Delsarte–Yudin bounds for 96 axes on ℝP⁶ with the Riesz repulsion 1/r⁵

N = 96 undirected axes in ℝ⁷ act as classical particles. Two at an angle θ have the distance r = sin θ. The energy E sums 1/r⁵ over all 4560 pairs, and E₀ is its minimum.

Bounds are rounded outwards (lower ones down, upper ones up). Gaps come from the printed bounds.

With t = cos²θ, a pair has f(t) = 1/(1 − t)^(5/2). The zonal polynomials of ℝP⁶ are P₁ = (7t − 1)/6, P₂ = (33t² − 18t + 1)/16, P₃ = (143t³ − 143t² + 33t − 1)/32, P₄ = (4199t⁴ − 6188t³ + 2730t² − 364t + 7)/384, … By the addition theorem, each structure factor S_k = 1 + (1/48) Σ_pairs P_k(t) is a sum of squares. For h = Σ c_k P_k,
E = 4608 c₀ − 48 h(1) + Σ_pairs (f − h) + 48 Σ_(k≥1) c_k S_k,
so E₀ ≥ 4608 c₀ − 48 h(1) if h ≤ f and c₁, c₂, … ≥ 0.

Where should h touch f? The uniform moments are ⟨t^j⟩ = 1/7, 1/21, 5/231, 5/429, … If S₁ to S_m vanished, a particle's 95 partners would have Σ t^j = 96⟨t^j⟩ − 1 = 89/7, 25/7, 83/77, 17/143, … up to j = m. Rule m, the Gauss or Radau quadrature for these sums, puts w partners at each root t of a polynomial. As f's derivatives are nonnegative, its Hermite interpolant there is an h ≤ f. Each has c_k ≥ 0, and proves E₀ ≥ 48 Σ w f. The last column is the rule's own 1 + Σ w P_(m+1)(t), which no real configuration can make negative. All entries are calculated from the unrounded t and w.
m | polynomial | t (w) | f(t) | lower bound | S_(m+1)
1 | 665t − 89 | 0.134 (95) | 1.432 | 6530 | −3.9
2 | t(89t − 25) | 0 (49.74), 0.281 (45.26) | 1.000, 2.280 | 7341.9 | −0.33
3 | 187t² − 60t + 1 | 0.018 (56.35), 0.303 (38.65) | 1.045, 2.468 | 7405.8 | 2.3
At m = 4, the rule has a root outside (0, 1). Rule 3 has S₅ = 0.61, S₆ = 0.60, S₇ = 1.5, S₈ = 0.73, S₉ = 1.0, and nothing negative up to k = 16, so by duality those degrees add nothing.

For an explicit h of degree 3, round the nodes to 0.02, 0.02, 0.3, 0.3 (doubled where h is tangent). Calculated unrounded and shown to 4 decimals, f's divided differences are
order 0: 1.0518, 1.0518, 2.4392, 2.4392
order 1: 2.6832, 4.9551, 8.7116
order 2: 8.1142, 13.4159
order 3: 18.9347
h = 1.0518 + 2.6832(t − 0.02) + 8.1142(t − 0.02)² + 18.9347(t − 0.02)²(t − 0.3)
= 0.9991 + 2.5934t + 1.6764t² + 18.9347t³
= 1.8593 + 8.1139 P₁ + 9.9932 P₂ + 4.2371 P₃.
Here f − h = (t − 0.02)²(t − 0.3)² f⁽⁴⁾(ξ)/24 ≥ 0, h(1) = 24.204 and E₀ ≥ 7405.

The best of 1000 numerical descents has, numerically, 5 kinds of site (40 + 24 + 15 + 15 + 2), with t from 0 to 0.419. Its verified energy gives 7405.8 ≤ E₀ ≤ 7436.2. Random positions average 13430, so the correlation energy (the amount that the upper bound saves) is 5994. Relative to the correlation energy, the gap is 15% at degree 1, 1.6% at 2 and 0.51% at 3.

Of the remaining gap of 30.4, Σ (f − h) supplies 60.7% (all shares are uncertified, and from unrounded values). Here the trial's pairs are assigned to the relaxed optimum's nearest shell in t:
r | partners, relaxed | partners, trial | share of gap
0.835 | 38.7 | 40.35 | 50.4%
0.991 | 56.3 | 54.65 | 10.3%
The S_k supply 39.3%. Forbidding P_k at degree 3 adds the last column to the relative gap. A 0 means zero within the solvers' tolerance.
k | c_k | relaxed S_k | trial S_k | share of gap | loss
1 | 8.14 | 0 | 6.8×10⁻⁷ | under 0.1% | 43%
2 | 10.1 | 0 | 0.0096 | 15.2% | 15%
3 | 4.27 | 0 | 0.036 | 24.1% | 1.1%

No slack term can exceed the gap, so a ground state has every r ≥ 0.46 (by interval bounds on the last f − h; the trial's least is 0.763) and S₁ ≤ 30.4/(48c₁) ≤ 0.078.